What the relaxed density matrices get wrong

Example 1: diaziridine, in the valence orbitals of 6-31G

Diaziridine (CH₄N₂, SMILES C1NN1, with its heavy atoms numbered from the left). Its nuclei are fixed at these points, in Å:
C 0 0 0.793
N2 −0.191 −0.698 −0.436
N3 0.191 0.698 −0.436
H4 −0.897 0.172 1.379
H5 0.897 −0.172 1.379
H6 0.616 −1.262 −0.705
H7 −0.616 1.262 −0.705
We keep 18 electrons in 16 localized RHF/6-31G valence orbitals, freeze 6 core electrons and leave out everything beyond the span of the intrinsic atomic orbitals (built on a minimal ANO-RCC basis). Filled in Hartree–Fock: 1 = σ(C–N2), 2 = σ(C–N3), 3 = σ(C–H4), 4 = σ(C–H5), 5 = sp(N2), 6 = σ(N2–N3), 7 = σ(N2–H6), 8 = sp(N3), 9 = σ(N3–H7). Empty: 10 = σ*(C–N2), 11 = σ*(C–N3), 12 = σ*(C–H4), 13 = σ*(C–H5), 14 = σ*(N2–N3), 15 = σ*(N2–H6), 16 = σ*(N3–H7).

H is the Hamiltonian in these orbitals, defined by its integrals rounded to doubles, and E₀ is its lowest singlet energy, in this finite basis and not the continuum. Energies are in millihartree, measured from the Hartree–Fock energy, rounded to −148.90656 hartree. Hartree–Fock means the solution that our iterations reach, which need not be the lowest. Bounds are proved, rounding errors included, and other numbers are only computed. The bounds are rounded outwards, and the windows between them come from the printed numbers. A solve can stop short of its optimum, usually by under 0.1 millihartree, so two solves of the same program can differ slightly.

A lower bound L comes from a semidefinite program that writes H − L as a sum of squares, plus terms that vanish at this electron number and spin. The P, Q and G conditions supply the squares O†O in which O is a sum of terms a_p a_q (P), of terms a†_p a†_q (Q), or of terms a†_p a_q and a constant (G). The T2′ condition supplies (C + u)†(C + u) + (C + v)(C + v)†, whose three-body parts cancel. Here C is a sum of cubic terms a†_p a_q a_r, and u and v are sums of single annihilators. The T1 condition supplies C†C + CC† with C a sum of terms a_p a_q a_r. For a singlet, T1 and T2′ each split by the spin of C, into a doublet and a quartet part. The quartet part of T2′ has no u or v, so it is plain T2. The dual program minimizes the energy over one- and two-electron density matrices that give the vanishing terms a zero mean and no allowed square a negative one. No real state need have these relaxed density matrices. A square's mean is a quadratic form in its coefficients, so each condition says that this form's matrix has no negative eigenvalue. To write it, we normal-order the terms with respect to Hartree–Fock, and count distinct products of spin-orbital operators as orthonormal.

An upper bound comes from a trial state, for which we try two or more choices of orbitals and starting point, suggested by a rough solve with the whole T2′ doublet, and keep the most promising. Apart from the bound, we compute the state's second-order perturbation correction, from a random sample of its terms if there are too many to sum. After the rough solve, each solve starts near the trial state's density matrices or from an earlier solution, so a relaxed value that hardly affects the lower bound can stay too close to the trial state's.

A selected-CI trial state of about 1.5 million determinants in localized orbitals gives E₀ ≤ −196.8, and second-order perturbation theory would lower its energy by 0.04. In the tables of lower bounds, each row adds its own conditions to P, Q and G. T2′ there means its doublet part. Some rows restrict the index triples pqr of C, but not u and v. Occupied means filled in Hartree–Fock. Before the bound comes the lowest eigenvalue of the added matrix at the relaxed density matrices of P, Q and G, in thousandths. A negative eigenvalue is a violation, and any above −0.05 is shown as 0.
conditions | T2′ triples | lowest eigenvalue | E₀ ≥ | window
(a) P, Q and G alone | 0 | – | −254.7 | 57.9
(b) T1 | – | −12.3 | −228.0 | 31.2
(c) T2′ with at least one index occupied | 3753 | −30.1 | −199.5 | 2.7
(d) T2′ in full | 4096 | −31.8 | −198.6 | 1.8

To see how each relaxation gets below the truth, we compare its density matrices with the trial state's, which are themselves only approximate. Write H as its Hartree–Fock energy plus the Fock operator and the repulsion, both normal-ordered with respect to Hartree–Fock. The class (pq|rs) holds the repulsion's terms that move one electron from q to p and another from s to r, and their adjoints, where f is a filled spin orbital and e an empty one. These are their means.
part of H | trial state | (a) | (b) | (c) | (d)
Fock operator | 260.2 | 352.7 | 319.0 | 270.1 | 267.0
(fe|fe), double excitations | −385.6 | −503.6 | −450.2 | −391.7 | −389.5
(fe|ef), exchange between a hole and a particle | 65.9 | 98.9 | 83.7 | 67.4 | 66.7
(ff|ee), attraction between a hole and a particle | −277.3 | −765.1 | −586.2 | −292.8 | −284.3
(ff|ff), scattering of two holes | 74.2 | 290.0 | 205.7 | 79.1 | 75.4
(ee|ee), scattering of two particles | 71.5 | 284.6 | 211.8 | 75.2 | 72.8
(ff|fe), a hole making a particle–hole pair | −2.7 | −5.0 | −1.8 | −2.9 | −2.7
(ee|fe), a particle making a particle–hole pair | −3.1 | −7.1 | −9.9 | −3.8 | −3.9
total, before rounding | −196.9 | −254.6 | −228.0 | −199.5 | −198.5

The Fock operator charges for moving electrons. These are the changes in occupation from Hartree–Fock, in thousandths, for some of the orbitals.
orbital | trial state | (a) | (b) | (c) | (d)
1 σ(C–N2) | −33 | −42 | −39 | −34 | −34
3 σ(C–H4) | −22 | −31 | −28 | −23 | −23
5 sp(N2) | −9 | −21 | −19 | −10 | −10
6 σ(N2–N3) | −42 | −50 | −47 | −43 | −43
7 σ(N2–H6) | −24 | −29 | −27 | −24 | −24
10 σ*(C–N2) | 36 | 50 | 46 | 38 | 37
12 σ*(C–H4) | 23 | 32 | 27 | 23 | 23
14 σ*(N2–N3) | 49 | 66 | 62 | 51 | 51
15 σ*(N2–H6) | 25 | 33 | 32 | 26 | 26

Next we sort the amplitudes ⟨a†_a↑ a†_b↓ a_j↓ a_i↑⟩ of the double excitations by their size in the trial state. The entries are the sums of their squares, in thousandths.
size (leaving out those under 0.0003) | number | trial state | (a) | (b) | (c) | (d)
over 0.03 | 11 | 64.9 | 87.3 | 75.5 | 65.6 | 65.4
0.01 to 0.03 | 70 | 19.0 | 34.3 | 29.9 | 19.8 | 19.5
0.003 to 0.01 | 370 | 10.9 | 54.1 | 23.9 | 11.8 | 11.4
0.001 to 0.003 | 602 | 1.96 | 15.2 | 6.39 | 2.18 | 2.10
0.0003 to 0.001 | 1360 | 0.51 | 15 | 3.8 | 0.61 | 0.57

Last, in each class, some of the single means that P, Q and G get most wrong. Each is of a†_p↑ a†_r↓ a_s↓ a_q↑, normal-ordered and in thousandths, and comes after its coefficient (pq|rs) in H.

Double excitations:
p,q,r,s | (pq|rs) | trial state | (a) | (b) | (c) | (d)
1,13,2,12: σ(C–N2), σ*(C–H5), σ(C–N3), σ*(C–H4) | −7 | 3.2 | 20.4 | 9.4 | 3.4 | 3.3
1,13,3,11: σ(C–N2), σ*(C–H5), σ(C–H4), σ*(C–N3) | −9 | 4.5 | 27.1 | 12.1 | 4.9 | 4.7
2,13,3,10: σ(C–N3), σ*(C–H5), σ(C–H4), σ*(C–N2) | −9 | 4.4 | 27.2 | 12.0 | 4.7 | 4.6
3,10,4,11: σ(C–H4), σ*(C–N2), σ(C–H5), σ*(C–N3) | −9 | 5.0 | 24.3 | 14.6 | 5.5 | 5.3
4,13,4,13: σ(C–H5), σ*(C–H5), σ(C–H5), σ*(C–H5) | 159 | −88.2 | −107.3 | −94.5 | −88.7 | −88.4
5,10,7,14: sp(N2), σ*(C–N2), σ(N2–H6), σ*(N2–N3) | 9 | −5.5 | −21.7 | −12.5 | −6.0 | −5.8
8,14,8,14: sp(N3), σ*(N2–N3), sp(N3), σ*(N2–N3) | 41 | −24.8 | −40.5 | −36.1 | −26.6 | −25.5

Exchange between a hole and a particle:
p,q,r,s | (pq|rs) | trial state | (a) | (b) | (c) | (d)
1,10,12,5: σ(C–N2), σ*(C–N2), σ*(C–H4), sp(N2) | 14 | 1.2 | 2.6 | 1.9 | 1.3 | 1.2
6,14,14,6: σ(N2–N3), σ*(N2–N3), σ*(N2–N3), σ(N2–N3) | 191 | 5.0 | 6.4 | 5.4 | 5.0 | 4.9

Attraction between a hole and a particle:
p,q,r,s | (pq|rs) | trial state | (a) | (b) | (c) | (d)
1,1,11,11: σ(C–N2), σ(C–N2), σ*(C–N3), σ*(C–N3) | 432 | −1.6 | −8.4 | −5.3 | −1.8 | −1.6
2,2,14,14: σ(C–N3), σ(C–N3), σ*(N2–N3), σ*(N2–N3) | 479 | −2.3 | −9.0 | −7.0 | −2.5 | −2.4
3,3,10,10: σ(C–H4), σ(C–H4), σ*(C–N2), σ*(C–N2) | 429 | −0.8 | −7.9 | −5.1 | −1.0 | −0.8
4,4,10,10: σ(C–H5), σ(C–H5), σ*(C–N2), σ*(C–N2) | 427 | −0.8 | −8.0 | −5.0 | −0.9 | −0.8

Scattering of two holes:
p,q,r,s | (pq|rs) | trial state | (a) | (b) | (c) | (d)
1,1,2,2: σ(C–N2), σ(C–N2), σ(C–N3), σ(C–N3) | 412 | 1.5 | 8.0 | 3.7 | 1.7 | 1.5
2,2,3,3: σ(C–N3), σ(C–N3), σ(C–H4), σ(C–H4) | 395 | 0.8 | 6.8 | 3.7 | 0.9 | 0.8
3,3,4,4: σ(C–H4), σ(C–H4), σ(C–H5), σ(C–H5) | 408 | 0.8 | 6.7 | 3.6 | 0.9 | 0.8
4,4,4,4: σ(C–H5), σ(C–H5), σ(C–H5), σ(C–H5) | 699 | 8.4 | 14.6 | 10.7 | 8.6 | 8.5

Scattering of two particles:
p,q,r,s | (pq|rs) | trial state | (a) | (b) | (c) | (d)
10,10,14,14: σ*(C–N2), σ*(C–N2), σ*(N2–N3), σ*(N2–N3) | 471 | 2.5 | 10.7 | 9.1 | 2.5 | 2.6
11,11,12,12: σ*(C–N3), σ*(C–N3), σ*(C–H4), σ*(C–H4) | 428 | 0.9 | 7.9 | 4.6 | 0.9 | 0.9
14,14,15,15: σ*(N2–N3), σ*(N2–N3), σ*(N2–H6), σ*(N2–H6) | 440 | 1.4 | 9.3 | 7.2 | 1.3 | 1.4

A hole making a particle–hole pair:
p,q,r,s | (pq|rs) | trial state | (a) | (b) | (c) | (d)
2,8,16,7: σ(C–N3), sp(N3), σ*(N3–H7), σ(N2–H6) | 0 | 0.0 | −1.3 | −0.2 | 0.0 | 0.0
4,11,5,6: σ(C–H5), σ*(C–N3), sp(N2), σ(N2–N3) | 0 | −0.1 | −1.2 | −0.2 | −0.1 | −0.1

A particle making a particle–hole pair:
p,q,r,s | (pq|rs) | trial state | (a) | (b) | (c) | (d)
1,16,14,15: σ(C–N2), σ*(N3–H7), σ*(N2–N3), σ*(N2–H6) | −1 | 0.0 | 1.2 | 0.0 | 0.0 | 0.0
3,15,14,14: σ(C–H4), σ*(N2–H6), σ*(N2–N3), σ*(N2–N3) | −5 | 0.0 | −1.4 | −0.1 | 0.0 | 0.0
5,15,14,10: sp(N2), σ*(N2–H6), σ*(N2–N3), σ*(C–N2) | 10 | −0.2 | −1.9 | −0.6 | −0.2 | −0.2

With P, Q and G alone, 13 of the 23 errors here that have a nonzero coefficient lower the energy. Over whole classes, that relaxation's errors are 92.5 in the Fock operator, −118.0 in the double excitations, 33.0 in the exchange, −487.8 + 215.8 + 213.1 = −58.9 in the attraction and scattering together, and −2.3 − 4.0 = −6.3 in the last two classes.

Example 2: diaziridine with its N2–N3 bond stretched to 2.20 Å, in 3-21G

The definitions and methods carry over from above, with every symbol now referring to this example.

Diaziridine (CH₄N₂, SMILES C1NN1, with its heavy atoms numbered from the left), with its N2–N3 bond stretched from 1.45 to 2.20 Å. Its nuclei are fixed at these points, in Å:
C 0 0 0.619
N2 −0.242 −1.073 −0.341
N3 0.242 1.073 −0.341
H4 −0.891 0.135 1.241
H5 0.891 −0.135 1.241
H6 0.638 −1.423 −0.714
H7 −0.638 1.423 −0.714
We keep 18 electrons in 32 localized RHF/3-21G orbitals, and freeze 6 core electrons. Filled in Hartree–Fock: 1 = σ(C–N2), 2 = σ(C–N2–N3), 3 = σ(C–N3), 4 = σ(C–H4), 5 = σ(C–H5), 6 = sp(N2), 7 = σ(N2–H6), 8 = sp(N3), 9 = σ(N3–H7). Empty: 10 = σ*(C–N2), 11 = σ*(C–N3), 12 = σ*(C–H4), 13 = σ*(C–H5), 14 = σ*(N2–N3), 15 = σ*(N2–H6), 16 = σ*(N3–H7). Outer (empty, and beyond the valence shells): 17–20 = s, px, py, pz on C; 21–24 = s, px, py, pz on N2; 25–28 = s, px, py, pz on N3; 29 = s on H4; 30 = s on H5; 31 = s on H6; 32 = s on H7.

Energies are in millihartree, measured from the Hartree–Fock energy, rounded to −148.05836 hartree.

We use the doublet part of T2′, in which C has spin ½ and is a sum of terms E_pq a_r, where E_pq = a†_p↑ a_q↑ + a†_p↓ a_q↓.

A selected-CI trial state of about 1.6 million determinants in localized orbitals gives E₀ ≤ −387.8, and second-order perturbation theory would lower its energy by 6.4. Occupied means filled in Hartree–Fock, and outer orbitals are the empty ones beyond the valence shells.
conditions | T2′ triples | lowest eigenvalue | E₀ ≥ | window
(a) P, Q and G alone | 0 | – | −509.3 | 121.5
(b) T2′ with p occupied | 9216 | −37.8 | −461.8 | 74.0
(c) T2′ in full | 32768 | −48.7 | −399.7 | 11.9

part of H | trial state | (a) | (b) | (c)
Fock operator | 481.1 | 708.0 | 671.2 | 531.5
(fe|fe), double excitations | −691.3 | −911.7 | −807.6 | −720.1
(fe|ef), exchange between a hole and a particle | 182.2 | 259.2 | 235.5 | 193.6
(ff|ee), attraction between a hole and a particle | −652.4 | −1549.6 | −1150.7 | −725.1
(ff|ff), scattering of two holes | 170.2 | 550.4 | 351.2 | 190.9
(ee|ee), scattering of two particles | 187.1 | 556.5 | 375.9 | 208.5
(ff|fe), a hole making a particle–hole pair | −6.0 | −40.2 | −26.2 | −10.2
(ee|fe), a particle making a particle–hole pair | −58.7 | −81.9 | −111.1 | −68.7
total, before rounding | −387.9 | −509.2 | −461.7 | −399.6

These are the changes in occupation from Hartree–Fock, in thousandths, for some of the orbitals.
orbital | trial state | (a) | (b) | (c)
1 σ(C–N2) | −129 | −158 | −162 | −139
2 σ(C–N2–N3) | −168 | −167 | −179 | −173
4 σ(C–H4) | −27 | −47 | −47 | −31
6 sp(N2) | −20 | −74 | −61 | −28
7 σ(N2–H6) | −28 | −41 | −42 | −31
10 σ*(C–N2) | 35 | 54 | 46 | 39
12 σ*(C–H4) | 22 | 38 | 30 | 25
14 σ*(N2–N3) | 353 | 446 | 499 | 378
15 σ*(N2–H6) | 24 | 38 | 32 | 27
17 outer s(C) | 1.3 | 2.3 | 2.0 | 1.6
18 outer px(C) | 3.6 | 7.4 | 5.7 | 4.5
21 outer s(N2) | 3.7 | 5.2 | 4.8 | 4.1
22 outer px(N2) | 6.4 | 9.0 | 8.3 | 7.1
29 outer s(H4) | 2.5 | 4.4 | 3.7 | 2.9

Next we sort the amplitudes ⟨a†_a↑ a†_b↓ a_j↓ a_i↑⟩ of the double excitations by their size in the trial state.
size (leaving out those under 0.0003) | number | trial state | (a) | (b) | (c)
over 0.03 | 15 | 154 | 161 | 144 | 154
0.01 to 0.03 | 116 | 29.9 | 62.6 | 46.2 | 32.4
0.003 to 0.01 | 823 | 21.9 | 67.8 | 40.2 | 25.6
0.001 to 0.003 | 2419 | 7.07 | 39.8 | 19.3 | 9.14
0.0003 to 0.001 | 6284 | 2.11 | 22.6 | 9.30 | 3.09

Last, in each class, some of the single means that P, Q and G get most wrong.

Double excitations:
p,q,r,s | (pq|rs) | trial state | (a) | (b) | (c)
3,11,3,11: σ(C–N3), σ*(C–N3), σ(C–N3), σ*(C–N3) | 121 | −55.3 | −73.2 | −64.6 | −56.1
4,12,4,12: σ(C–H4), σ*(C–H4), σ(C–H4), σ*(C–H4) | 158 | −81.7 | −105.2 | −90.2 | −82.8
4,11,5,10: σ(C–H4), σ*(C–N3), σ(C–H5), σ*(C–N2) | −11 | 5.9 | 27.7 | 10.2 | 6.9
6,10,6,10: sp(N2), σ*(C–N2), sp(N2), σ*(C–N2) | 34 | −18.5 | −37.6 | −34.5 | −20.3
6,10,6,15: sp(N2), σ*(C–N2), sp(N2), σ*(N2–H6) | 23 | −12.3 | −35.5 | −23.5 | −13.5
7,15,7,15: σ(N2–H6), σ*(N2–H6), σ(N2–H6), σ*(N2–H6) | 172 | −81.6 | −102.9 | −90.9 | −82.7

Exchange between a hole and a particle:
p,q,r,s | (pq|rs) | trial state | (a) | (b) | (c)
3,14,11,8: σ(C–N3), σ*(N2–N3), σ*(C–N3), sp(N3) | 9 | 3.2 | 6.9 | 4.2 | 3.6
5,14,14,6: σ(C–H5), σ*(N2–N3), σ*(N2–N3), sp(N2) | −1 | 0.0 | 3.7 | 1.5 | 0.2
6,14,11,6: sp(N2), σ*(N2–N3), σ*(C–N3), sp(N2) | −11 | −0.1 | 4.3 | 0.9 | −0.1
8,14,14,8: sp(N3), σ*(N2–N3), σ*(N2–N3), sp(N3) | 45 | 0.5 | 6.8 | 6.4 | 1.4

Attraction between a hole and a particle:
p,q,r,s | (pq|rs) | trial state | (a) | (b) | (c)
3,3,14,14: σ(C–N3), σ(C–N3), σ*(N2–N3), σ*(N2–N3) | 437 | −48.3 | −60.9 | −62.6 | −51.6
5,5,10,10: σ(C–H5), σ(C–H5), σ*(C–N2), σ*(C–N2) | 429 | −0.9 | −9.7 | −4.0 | −1.2
8,8,14,14: sp(N3), sp(N3), σ*(N2–N3), σ*(N2–N3) | 452 | −2.9 | −21.2 | −18.8 | −4.7

Scattering of two holes:
p,q,r,s | (pq|rs) | trial state | (a) | (b) | (c)
3,3,6,6: σ(C–N3), σ(C–N3), sp(N2), sp(N2) | 254 | 0.8 | 13.2 | 8.0 | 1.8
6,6,8,8: sp(N2), sp(N2), sp(N3), sp(N3) | 208 | 0.1 | 15.3 | 8.3 | 1.0

Scattering of two particles:
p,q,r,s | (pq|rs) | trial state | (a) | (b) | (c)
10,10,14,14: σ*(C–N2), σ*(C–N2), σ*(N2–N3), σ*(N2–N3) | 426 | 5.0 | 15.9 | 11.1 | 6.0
14,14,15,15: σ*(N2–N3), σ*(N2–N3), σ*(N2–H6), σ*(N2–H6) | 386 | 3.1 | 13.7 | 7.7 | 3.8

A hole making a particle–hole pair:
p,q,r,s | (pq|rs) | trial state | (a) | (b) | (c)
1,4,8,14: σ(C–N2), σ(C–H4), sp(N3), σ*(N2–N3) | −1 | 0.0 | −3.8 | −1.0 | −0.2
1,3,14,6: σ(C–N2), σ(C–N3), σ*(N2–N3), sp(N2) | −4 | −0.2 | −4.8 | −2.5 | −0.6
2,6,6,14: σ(C–N2–N3), sp(N2), sp(N2), σ*(N2–N3) | 31 | −0.1 | −5.9 | −4.5 | −1.3
3,6,6,14: σ(C–N3), sp(N2), sp(N2), σ*(N2–N3) | −15 | 0.2 | 6.8 | 5.2 | 1.5

A particle making a particle–hole pair:
p,q,r,s | (pq|rs) | trial state | (a) | (b) | (c)
2,14,14,10: σ(C–N2–N3), σ*(N2–N3), σ*(N2–N3), σ*(C–N2) | −51 | 2.0 | 8.3 | 8.6 | 2.4
6,15,14,14: sp(N2), σ*(N2–H6), σ*(N2–N3), σ*(N2–N3) | −2 | 0.4 | −4.4 | −0.8 | 0.6
8,11,14,14: sp(N3), σ*(C–N3), σ*(N2–N3), σ*(N2–N3) | −6 | −0.5 | 4.5 | 0.5 | −0.7

With P, Q and G alone, 15 of the 24 errors here that have a nonzero coefficient lower the energy. Over whole classes, that relaxation's errors are 226.9 in the Fock operator, −220.4 in the double excitations, 77.0 in the exchange, −897.2 + 380.2 + 369.4 = −147.6 in the attraction and scattering together, and −34.2 − 23.2 = −57.4 in the last two classes.